A few dressed operators in place of all of T1 and T2: 7 electrons in 6 orbitals of Mn(CN)₄²⁻ with its Mn–C2, Mn–C4, Mn–C6 and Mn–C8 bonds stretched to 2.35 Å

Mn(CN)₄²⁻, tetrahedral at the metal, with its Mn–C2, Mn–C4, Mn–C6 and Mn–C8 bonds stretched from 1.99 to 2.35 Å. Bond lengths in Å: C2–N3 1.17. We keep 7 electrons in 6 atom-centred combinations of ROHF/6-31G orbitals of the doublet, and freeze the other 72. They are 1 = sp(C2), 2 = p(C2), 3 = p(N3), 4 = p′(C2), 5 = p′(N3), 6 = d(Mn).

H = Σ h_pq E_pq + ½ Σ (pq|rs)(E_pq E_rs − δ_qr E_ps), where E_pq = a_p†a_q + b_p†b_q, and a and b annihilate up and down electrons. Our bounds are for this finite model, defined by these rounded integrals, with h_pq = h_qp, (pq|rs) = (qp|rs) = (rs|pq) and all others zero. All energies are in millihartree.
h11 = −2602, h22 = −2453, h33 = −2298, h44 = −2452, h55 = −2298, h66 = −1534, h12 = −1, h16 = 39, h23 = −138, h26 = −10, h36 = 5, h45 = −138, h46 = 1
(11|11) = 600, (11|22) = 529, (11|33) = 288, (11|44) = 529, (11|55) = 288, (11|66) = 282, (22|22) = 618, (22|33) = 365, (22|44) = 554, (22|55) = 356, (22|66) = 219, (33|33) = 735, (33|44) = 356, (33|55) = 660, (33|66) = 147, (44|44) = 618, (44|55) = 365, (44|66) = 219, (55|55) = 735, (55|66) = 147, (66|66) = 854
(12|12) = 79, (13|13) = 2, (14|14) = 78, (15|15) = 2, (16|16) = 2, (23|23) = 6, (24|24) = 32, (25|25) = 1, (34|34) = 1, (35|35) = 38, (45|45) = 6
(11|16) = −8, (11|23) = −17, (11|45) = −17, (22|12) = −1, (22|16) = −5, (22|23) = −11, (22|26) = −2, (22|45) = −11, (33|16) = −2, (33|23) = −17, (33|26) = −1, (33|45) = −16, (44|16) = −5, (44|23) = −11, (44|26) = −2, (44|45) = −12, (55|16) = −2, (55|23) = −16, (55|26) = −1, (55|45) = −17, (66|12) = 1, (66|13) = 1, (66|16) = 10, (66|23) = −4, (66|26) = −7, (66|45) = −4
(12|13) = −8, (12|16) = 2, (14|15) = −8, (14|46) = −1, (23|45) = 4, (24|35) = 5, (25|34) = 1, (25|35) = −1, (34|35) = −1

Can we bound the energy E of the lowest doublet to within 0.4 with a few well-chosen sums of cubic operators? The variational 2-RDM (two-electron reduced density matrix) lower bound, or bootstrap, is a semidefinite program. Its unknowns are the one- and two-body moments (expectation values), and it minimizes ⟨H⟩ under conditions that the true state meets. The moments that it finds, the minimizer, need not be those of any state. They can be taken real, and averaged over spin rotations. For an open shell, averaging over rotations makes the program smaller but the bound weaker. We start with the sum rules ⟨N⟩ = 7, ⟨E_pq N⟩ = 7⟨E_pq⟩ and ⟨S²⟩ = ¾, and with ⟨O†O⟩ ≥ 0 for every O that removes two electrons (the P condition), adds two (Q) or moves one (G). The three-index conditions T1 and T2 are large, so we impose them only on a few chosen operators, such as eigenvectors of their matrices at the current minimizer. Each can give a separate inequality, or a row of a small matrix, which covers their combinations too. At each step we try further conditions, shortlist them by their results, and from that list keep the cheapest that meets the target, or else the cheapest that gains at least two thirds as much as the best.

For orbital 1, say, α1 = a1†a1, β1 = b1†b1, α1′ = 1 − α1, n1 = E11, m1 = 2 − n1, q1 = n1 − 1, S1 is its spin, and z1 and s1 project on zero and single occupation. A configuration lists the number of electrons in each orbital. The upper bound comes from a trial state, here the lowest doublet eigenvector, at −9231.244. Its main configurations, with their weights rounded down, are 211111 38.4%, 211021 16.5%, 202111 16.4%, 220021 6.2%, 202201 6.2%, 220111 5.9%. Numbers are computed in floating point unless they are called proved. Proved bounds are rounded outwards. Unproved energies and gains can be off by 1 in their last digit, as we round them so that they add up. Working uses the printed numbers, an expectation value given without working uses the unrounded moments, and a 0 may be a small number rounded.

Step 1. P, Q and G give −9235.757, which leaves a gap of 4.513. We show a few of the moments, rounded, in units of 10⁻⁴. We mostly pick ones that differ a lot from the trial state's, or that a test below depends on.
moment | meaning | trial state | minimizer
s5 | p′(N3) singly occupied | 6114 | 6202
S2·S6 | spin correlation of p(C2) and d(Mn) | −16 | −459
S3·S6 | spin correlation of p(N3) and d(Mn) | 16 | 275
S4·S6 | spin correlation of p′(C2) and d(Mn) | −1 | 351
E21² | a pair from sp(C2) to p(C2) | −411 | −556
E41² | a pair from sp(C2) to p′(C2) | −408 | −557
E41E51 | electrons from sp(C2) to p′(C2) and from sp(C2) to p′(N3) | 440 | 606
Against the trial state, the minimizer changes the terms of H that move no electrons by −6.78. Among the others, it saves most on moving a pair from sp(C2) to p′(C2) (−1.16), then a pair from sp(C2) to p(C2) (−1.15), then an electron from p(C2) to d(Mn) (−0.38).

Erdahl's T1 condition is ⟨O†O + OO†⟩ ≥ 0 for any sum O of products of three annihilators. The three-body terms cancel. T2 is like T1, but for products of a creator followed by two annihilators.
We count one eigenvector for each spin multiplet, and mark the quartets with a star. T1's lowest eigenvalues are −142, −105, −63, −57, −49, −47*, −44, −43. T2's lowest eigenvalues are −162, −158, −135, −129, −116, −105*, −97, −92. The lowest eigenvector of T2 begins 0.56 a4†a6b4 + 0.49 a5†a6b5 − 0.29 a4†b6a4 + 0.28 b4†b6b4 − 0.25 a5†b6a5. These terms carry 78% of its weight, and on their own give ⟨O†O + OO†⟩ = 275, so the small terms are what makes it negative.

To find the numbered tests, we scan thousands of simple three-index inequalities at the minimizer, and pick a few that it breaks, favouring short ones with a large estimated gain.

(1) This tests the amplitude for moving two electrons from sp(C2) to p′(C2) and p′(N3) with the T1 operators u = a4a5b5 and v = a1b1a5, writing (u,v) for ⟨u†v + vu†⟩.
(u,u) = ⟨α4α5β5 + α4′α5′β5′⟩ = ⟨1 − α4 − α5 − β5 + α4α5 + α4β5 + α5β5⟩ = 10000 − 4347 − 5679 − 5679 + 28 + 3102 + 2578 = 3
(v,v) = ⟨α1β1α5 + α1′β1′α5′⟩ = ⟨α5 + α1′β1′ − α1′α5 − β1′α5⟩ = 5679 + 62 − 45 − 40 = 5656
(u,v) = ⟨−a4†b5†b1a1⟩ = −303
For O = 19u + v, (O,O) = 361(3) + 5656 + 38(−303) = −4775, which is impossible. The trial state gives 5341.

T2′ extends T2 by letting each of its two squares add its own single annihilators, on any of the same orbitals, to O. Three sets in braces give the orbitals for each of O's three factors. Eigenvectors halfway to the trial state are taken at the mean of its moments and the minimizer's.
A condition's cost is its number of Lagrange multipliers: one for an equation or inequality, and r(r + 1)/2 for each spin block with r rows, which makes 2034 for P, Q and G. Its gain is the rise in the bound when we add it and solve again.
To search for good orbitals for a type of condition, we estimate the gains of many choices, solve with up to three of the most promising, and list the best. Other candidates may just take the orbitals of a numbered test. In all we solve with 13 conditions, and list 11.
condition | cost | gain
lowest T2 eigenvector | 1 | 0.030
(1) with any coefficients | 3 | 0.086
6 lowest T1 eigenvectors as separate inequalities | 6 | 0.238
6 lowest T2 eigenvectors as separate inequalities | 6 | 0.035
6 lowest T1 eigenvectors as one matrix | 16 | 0.330
6 lowest T2 eigenvectors as one matrix | 16 | 0.037
6 lowest T1 eigenvectors halfway to the trial state as one matrix | 21 | 0.909
6 lowest T2 eigenvectors halfway to the trial state as one matrix | 21 | 0.999
12 lowest T1 eigenvectors as one matrix | 67 | 1.023
T1 on {4,5}{4,5}{2,3,6} | 84 | 0.208
T2′ on the commutators [H, a_p] | 171 | 0.272
We keep the 6 lowest T2 eigenvectors halfway to the trial state as one matrix, and the gap falls to 3.514.

Step 2.
moment | meaning | trial state | minimizer
m1q6 | holes in sp(C2) times excess electrons in d(Mn) | 25 | 71
S2·S6 | spin correlation of p(C2) and d(Mn) | −16 | 89
S4·S6 | spin correlation of p′(C2) and d(Mn) | −1 | −136
E21² | a pair from sp(C2) to p(C2) | −411 | −479
E61n6 | an electron from sp(C2) to d(Mn), times electrons in d(Mn) | −497 | −542

T1's lowest eigenvalues are −127, −77, −41, −37*, −34, −31, −23, −22. T2's lowest eigenvalues are −145, −131, −114, −108, −101, −87, −75*, −62. The lowest eigenvector of T2 begins 0.48 a2†a6b2 + 0.43 a3†a6b3 − 0.26 a2†b6a2 − 0.26 b6†b3b2 − 0.24 a3†b6a3. These terms carry 61% of its weight, and on their own give ⟨O†O + OO†⟩ = 599.

(2) This tests the amplitude for moving an electron from sp(C2) to d(Mn) with the T1 operators u = a1a6b6 and v = a1b1a6.
(u,u) = ⟨α1α6β6 + α1′α6′β6′⟩ = ⟨α1′ − α1′α6 − α1′β6 + α6β6⟩ = 61 − 52 − 44 + 42 = 7
(v,v) = ⟨α1β1α6 + α1′β1′α6′⟩ = ⟨α6 + α1′β1′ − α1′α6 − β1′α6⟩ = 5018 + 46 − 52 − 44 = 4968
(u,v) = ⟨b6†b1α1′ − b6†b1α6⟩ = 0 − (−271) = 271
For O = 19u − v, (O,O) = 361(7) + 4968 − 38(271) = −2803, which is impossible. The trial state gives 1411.

Braces limit O to some orbitals.
We solve with 12 conditions, and list 10.
condition | cost | gain
lowest T1 eigenvector | 1 | 0.097
(2) with any coefficients | 3 | 0.088
6 lowest T1 eigenvectors as separate inequalities | 6 | 0.163
6 lowest T2 eigenvectors as separate inequalities | 6 | 0.149
6 lowest T1 eigenvectors as one matrix | 16 | 0.231
6 lowest T2 eigenvectors as one matrix | 21 | 0.192
T1 on {2,3,6} | 37 | 0.080
12 lowest T2 eigenvectors as one matrix | 58 | 0.320
12 lowest T1 eigenvectors as one matrix | 67 | 0.364
6 lowest T2 eigenvectors in one matrix with those kept | 78 | 0.559
We keep the 6 lowest T2 eigenvectors in one matrix with those kept, and the gap falls to 2.955.

Step 3.
moment | meaning | trial state | minimizer
m1q6 | holes in sp(C2) times excess electrons in d(Mn) | 25 | 65
S4·S6 | spin correlation of p′(C2) and d(Mn) | −1 | −81
S5·S6 | spin correlation of p′(N3) and d(Mn) | 2 | 109
E21² | a pair from sp(C2) to p(C2) | −411 | −473
E61n6 | an electron from sp(C2) to d(Mn), times electrons in d(Mn) | −497 | −539

T1's lowest eigenvalues are −38, −28, −26, −20, −18, −13, −12, −11. T2's lowest eigenvalues are −57, −50, −45, −42, −42, −37, −36, −33. The lowest eigenvector of T2 begins 0.45 a5†a6b5 + 0.38 a4†a6b4 + 0.31 b6†b5b4 + 0.23 b5†b6b5 − 0.22 a5†b6a5. These terms carry 54% of its weight, and on their own give ⟨O†O + OO†⟩ = 298.

(3) This tests the amplitude for moving an electron from sp(C2) to d(Mn) with the T1 operators u = a1a6b6, v = a1b1a6 and w = a1a2b6.
(u,u) = ⟨α1α6β6 + α1′α6′β6′⟩ = ⟨α1′ − α1′α6 − α1′β6 + α6β6⟩ = 59 − 47 − 45 + 41 = 8
(v,v) = ⟨α1β1α6 + α1′β1′α6′⟩ = ⟨α6 + α1′β1′ − α1′α6 − β1′α6⟩ = 5018 + 44 − 47 − 45 = 4970
(w,w) = ⟨α1α2β6 + α1′α2′β6′⟩ = ⟨α1′ − α1′α2 − α1′β6 + α2β6⟩ = 59 − 41 − 45 + 2189 = 2162
(u,v) = ⟨b6†b1α1′ − b6†b1α6⟩ = 1 − (−269) = 270
(u,w) = ⟨−a6†a2α1′ + a6†a2β6⟩ = −7 + 72 = 65
(v,w) = ⟨−a2†b6†b1a6⟩ = 42
For O = 20u − v − w, (O,O) = 400(8) + 4970 + 2162 − 40(270) − 40(65) + 2(42) = −2984, which is impossible. The trial state gives 1196.

We solve with 12 conditions, and list 10.
condition | cost | gain
lowest T1 eigenvector | 1 | 0.008
lowest T2 eigenvector | 1 | 0.009
6 lowest T1 eigenvectors as separate inequalities | 6 | 0.091
6 lowest T2 eigenvectors as separate inequalities | 6 | 0.062
(3) with any coefficients | 6 | 0.145
6 lowest T1 eigenvectors as one matrix | 21 | 0.121
6 lowest T2 eigenvectors as one matrix | 21 | 0.072
T2 on {2,6}†{4,5}{4,5} | 39 | 0.004
12 lowest T1 eigenvectors as one matrix | 58 | 0.172
6 lowest T2 eigenvectors in one matrix with those kept | 171 | 0.253
We keep the 12 lowest T1 eigenvectors as one matrix, and the gap falls to 2.783.

Step 4.
moment | meaning | trial state | minimizer
z1 | sp(C2) empty | 34 | 42
S1·S4 | spin correlation of sp(C2) and p′(C2) | 1 | 6
S4·S6 | spin correlation of p′(C2) and d(Mn) | −1 | −70
S5·S6 | spin correlation of p′(N3) and d(Mn) | 2 | 90
E21² | a pair from sp(C2) to p(C2) | −411 | −458
Against the trial state, the minimizer changes the terms of H that move no electrons by −5.90. Among the others, it saves most on moving a pair from sp(C2) to p(C2) (−0.37), then a pair from sp(C2) to p′(C2) (−0.36), then an electron from sp(C2) to d(Mn) (−0.24).

T1's lowest eigenvalues are −20, −16, −14, −11, −8.8, −6.0, −4.8, −3.3. T2's lowest eigenvalues are −33, −32, −32, −29, −28, −26, −24, −23. The lowest eigenvector of T2 begins 0.23 b6†b3b2 + 0.22 b6†b5b4 + 0.21 b3†b3b2 − 0.20 b5†b5b4 − 0.16 a4†b5a5. These terms carry 21% of its weight, and on their own give ⟨O†O + OO†⟩ = 683.

(4) This tests the amplitude for moving two electrons from sp(C2) and p′(N3) to p′(C2) and d(Mn) with the T2 operators u = b1†a1b4, v = b1†b5a6 and w = b6†a1b5.
(u,u) = ⟨α1β1′β4 + α1′β1β4′⟩ = ⟨α1′ − α1′β1′ − α1′β4 + β1′β4⟩ = 57 − 42 − 42 + 38 = 11
(v,v) = ⟨β1′β5α6 + β1β5′α6′⟩ = ⟨1 − β1′ − β5 − α6 + β1′β5 + β1′α6 + β5α6⟩ = 10000 − 57 − 5670 − 5017 + 33 + 41 + 2814 = 2144
(w,w) = ⟨α1β5β6′ + α1′β5′β6⟩ = ⟨β5 − α1′β5 + α1′β6 − β5β6⟩ = 5670 − 30 + 41 − 2874 = 2807
(u,v) = ⟨−a6†b5†b4a1⟩ = 122
(u,w) = ⟨b4†b6†b5b1⟩ = 141
(v,w) = ⟨a6†b6†b1a1⟩ = 1
For O = 20u − v − w, (O,O) = 400(11) + 2144 + 2807 − 40(122) − 40(141) + 2(1) = −1167, which is impossible. The trial state gives 740.

condition | cost | gain
lowest T2 eigenvector | 1 | 0.037
6 lowest T1 eigenvectors as separate inequalities | 6 | 0.065
6 lowest T2 eigenvectors as separate inequalities | 6 | 0.131
(4) with any coefficients | 6 | 0.009
12 lowest T1 eigenvectors as separate inequalities | 12 | 0.065
6 lowest T1 eigenvectors as one matrix | 21 | 0.127
6 lowest T2 eigenvectors as one matrix | 21 | 0.217
6 lowest T1 eigenvectors in one matrix with those kept | 139 | 0.224
6 lowest T2 eigenvectors in one matrix with those kept | 171 | 0.461
We keep the 6 lowest T2 eigenvectors in one matrix with those kept, and the gap falls to 2.322.

Step 5.
moment | meaning | trial state | minimizer
m1q6 | holes in sp(C2) times excess electrons in d(Mn) | 25 | 50
S2·S6 | spin correlation of p(C2) and d(Mn) | −16 | −51
S3·S6 | spin correlation of p(N3) and d(Mn) | 16 | 44
E41² | a pair from sp(C2) to p′(C2) | −408 | −446
E41E56 | electrons from sp(C2) to p′(C2) and from d(Mn) to p′(N3) | −9 | 0

T1's lowest eigenvalues are −18, −17, −14, −13, −11, −10, −8.4, −6.1. T2's lowest eigenvalues are −31, −29, −27, −26, −25, −24, −22, −21. The lowest eigenvector of T2 begins 0.34 b4†b5b4 + 0.25 b3†b5b4 + 0.22 a4†b5a4 − 0.19 a4†b5a5 + 0.19 b3†b4b3. These terms carry 30% of its weight, and on their own give ⟨O†O + OO†⟩ = 435.

(5) This tests the amplitude for moving an electron from sp(C2) to d(Mn) with the T1 operators u = a1a6b6, v = a4a5b6 and w = a1b1a6.
(u,u) = ⟨α1α6β6 + α1′α6′β6′⟩ = ⟨α1′ − α1′α6 − α1′β6 + α6β6⟩ = 8
(v,v) = ⟨α4α5β6 + α4′α5′β6′⟩ = ⟨1 − α4 − α5 − β6 + α4α5 + α4β6 + α5β6⟩ = 21
(w,w) = ⟨α1β1α6 + α1′β1′α6′⟩ = ⟨α6 + α1′β1′ − α1′α6 − β1′α6⟩ = 4975
(u,v) = ⟨a4†a5†a6a1⟩ = 2
(u,w) = ⟨b6†b1α1′ − b6†b1α6⟩ = 251
(v,w) = 0
For O = 20u − 2v − w, (O,O) = 400(8) + 4(21) + 4975 − 80(2) − 40(251) + 4(0) = −1941, which is impossible. The trial state gives 1597.

We solve with 12 conditions, and list 10.
condition | cost | gain
6 lowest T1 eigenvectors as separate inequalities | 6 | 0.111
6 lowest T2 eigenvectors as separate inequalities | 6 | 0.126
(5) with any coefficients | 6 | 0.020
12 lowest T1 eigenvectors as separate inequalities | 12 | 0.111
6 lowest T1 eigenvectors as one matrix | 21 | 0.169
6 lowest T2 eigenvectors as one matrix | 21 | 0.145
6 lowest T2 eigenvectors halfway to the trial state as one matrix | 21 | 0.162
T1 on {2,4}{3,4}{2,4,5} | 101 | 0.042
6 lowest T1 eigenvectors in one matrix with those kept | 139 | 0.275
6 lowest T2 eigenvectors in one matrix with those kept | 300 | 0.204
We keep the 6 lowest T1 eigenvectors in one matrix with those kept, and the gap falls to 2.047.

Step 6.
moment | meaning | trial state | minimizer
z1 | sp(C2) empty | 34 | 37
S1·S5 | spin correlation of sp(C2) and p′(N3) | −1 | −6
S2·S6 | spin correlation of p(C2) and d(Mn) | −16 | −67
S3·S6 | spin correlation of p(N3) and d(Mn) | 16 | 55
E41² | a pair from sp(C2) to p′(C2) | −408 | −434

T1's lowest eigenvalues are −10, −7.2, −6.1, −5.5, −4.5, −4.2, −3.1, −2.3. T2's lowest eigenvalues are −30, −21, −20, −18, −16, −15, −14, −13. The lowest eigenvector of T2 begins 0.69 a1†a6b1 − 0.35 a1†b6a1 + 0.34 b1†b6b1 − 0.14 a1†a3b1 − 0.13 a1†b6a3. These terms carry 75% of its weight, and on their own give ⟨O†O + OO†⟩ = 42.

(6) This tests the amplitude for moving an electron from sp(C2) to d(Mn) with the T2 operators u = b1†a1a5, v = b1†a5a6 and w = b6†a1a5.
(u,u) = ⟨α1β1′α5 + α1′β1α5′⟩ = ⟨α1′ − α1′β1′ − α1′α5 + β1′α5⟩ = 50 − 37 − 32 + 28 = 9
(v,v) = ⟨β1′α5α6 + β1α5′α6′⟩ = ⟨1 − β1′ − α5 − α6 + β1′α5 + β1′α6 + α5α6⟩ = 10000 − 50 − 5676 − 5012 + 28 + 34 + 2853 = 2177
(w,w) = ⟨α1α5β6′ + α1′α5′β6⟩ = ⟨α5 − α1′α5 + α1′β6 − α5β6⟩ = 5676 − 32 + 34 − 2836 = 2842
(u,v) = ⟨a6†a1 − a6†a1β1′ − a6†a1α5⟩ = −245 − 1 − (−138) = −108
(u,w) = ⟨b6†b1α1′ − b6†b1α5⟩ = 1 − (−124) = 125
(v,w) = ⟨a6†b6†b1a1⟩ = 0
For O = 20u + v − w, (O,O) = 400(9) + 2177 + 2842 + 40(−108) − 40(125) − 2(0) = −701, which is impossible. The trial state gives 80.

condition | cost | gain
6 lowest T1 eigenvectors as separate inequalities | 6 | 0.028
6 lowest T2 eigenvectors as separate inequalities | 6 | 0.083
(6) with any coefficients | 6 | 0.016
12 lowest T2 eigenvectors as separate inequalities | 12 | 0.094
6 lowest T1 eigenvectors as one matrix | 21 | 0.050
6 lowest T1 eigenvectors halfway to the trial state as one matrix | 21 | 0.065
6 lowest T2 eigenvectors as one matrix | 21 | 0.105
6 lowest T1 eigenvectors in one matrix with those kept | 256 | 0.084
6 lowest T2 eigenvectors in one matrix with those kept | 300 | 0.253
We keep the 6 lowest T2 eigenvectors in one matrix with those kept, and the gap falls to 1.794.

We stop here, at our limit of six steps.

These six additions cost 767, and fall short of the target. Leaving out each addition in turn would lose 0.000, 0.000, 0.000, 0.000, 0.292 and 0.253. For comparison, P, Q and G would leave 2.590 with all of T1 at a cost of 2695, or 0.853 with all of T2′ at a cost of 30201.

For the member of the multiplet with Sz = S, which S₊ annihilates, instead of the average over rotations, P, Q and G alone would cost 5772 and leave an energy gap of 3.938.

For the conditions that we kept, the Lagrange multipliers write H as a constant plus terms with nonnegative expectation values (a sum-of-squares certificate, too long to print). Rounding them and the trial state, checking in exact arithmetic and rounding the result outwards proves −9233.039 ≤ E ≤ −9231.244.
Evaluating the certificate in the trial state shows where the remaining gap is, rounded so as to add up: 0.028 in P, 0.105 in Q, 1.089 in G, 0.001 in step 4's addition, 0.122 in step 5's addition and 0.449 in step 6's addition. The other conditions have under 0.001 each.